Two electrons in a quartic double well, in one dimension

Two electrons (ħ = m = 1) move in the continuum on the whole line, in the potential v(x) = 0.02x⁴ − 0.16x². They have the softened Coulomb repulsion w(r) = 2/√(r² + 0.0625). E is the lowest singlet, and E′ the lowest triplet.

Bounds, including those on v, orbital energies and Onsager's cost, are rounded outwards (lower ones down, upper ones up); a tiny safety margin can shift even round values. Gaps come from the printed numbers.

Cutting the line at ±6 with Neumann conditions can only lower E, and v ≥ 20.159 outside. With one or two electrons out there, their repulsion dropped and the rest bounded as below, the energy is at least −0.064 + 20.159 = 20.095 or 2 × 20.159 = 40.318. So a lower bound for |x| < 6 holds on the whole line, up to 20.095.

Inside the cuts, orbitals 1 to 4 have energies of at least −0.064, 0.129, 0.637, 1.199. Dropping w gives E ≥ −2 × 0.064 = −0.128.

Onsager: w is positive definite, so the two electrons with countercharges 0.3 and 0.3 at −2 and 2 have energy ≥ 0, self-terms included. In place of their repulsion, v gains 0.3w(|x + 2|) + 0.3w(|x − 2|), at a cost of ½(2 + 0.3² + 0.3²)w(0) + 0.09w(4) ≤ 8.765. The new levels inside the cuts give E ≥ 2 × 0.858 − 8.765 = −7.049, worse than dropping w.

A preliminary trial state gives E ≤ 0.72. Bazley's inequality w ≥ P[P(w + c)⁻¹P]⁻¹P − c holds for any projection P and shift c > 0. If P keeps the orbital products with energy under the cutoff 0.72 + c, all others stay at or above 0.72, and a finite matrix gives the bound. For the orbitals (1,1) alone, ⟨w⟩ ≈ 2.101 would become 1/0.5609 − 0.5 ≈ 1.283 at c = 0.5. The cutoff 1.22 keeps six singlets and gives 0.715. The final trial state's main configurations in the first eight orbitals have these uncertified weights.
orbitals | energy | in that matrix's lowest state | in the final trial state
(1,1) | −2 × 0.064 = −0.128 | 0.4516 | 0.4506
(2,2) | 2 × 0.129 = 0.258 | 0.4139 | 0.4140
(1,3) | −0.064 + 0.637 = 0.573 | 0.1345 | 0.1329
(2,4) | 0.129 + 1.199 = 1.328 | left out | 0.0021
(3,3) | 2 × 0.637 = 1.274 | left out | 0.0002
all others | – | under 0.0005 | 0.0002

Rayleigh–Ritz with walls at ±6 gives upper bounds, and gaps are relative to w's effect, 0.844.
c | cutoff | Neumann states | lower | upper | gap | time
0.5 | 1.22 | 6 | 0.7159 | 0.7205 | 0.55% | 70 ms
2 | 2.72 | 15 | 0.716434 | 0.716534 | 0.012% | 70 ms
7 | 7.72 | 48 | 0.716473 | 0.716510 | 0.0044% | 90 ms
15 | 15.72 | 118 | 0.716483 | 0.716497 | 0.0017% | 80 ms
So 0.716483 ≤ E ≤ 0.716497. The trial state has ⟨w⟩ ≈ 0.587 and largest natural occupations 1.157, 0.832, 0.011, under 0.001.

The same method encloses the other state.
state | bound without w (inside the cuts) | main orbitals and weight | lower | upper | minus E
lowest triplet | 0.065 | (1,2), 90% | 0.718222 | 0.718238 | [0.001725, 0.001755]

Other repulsions give:
w | E | E′ − E
0.2/√(r² + 0.0625) | [0.04440, 0.04442] | [0.09603, 0.09607]
0.5/√(r² + 0.0625) | [0.20913, 0.20916] | [0.03804, 0.03809]
1/√(r² + 0.0625) | [0.40241, 0.40244] | [0.01124, 0.01129]
3/√(r² + 0.0625) | [0.99872, 0.99873] | [0.00037, 0.00039]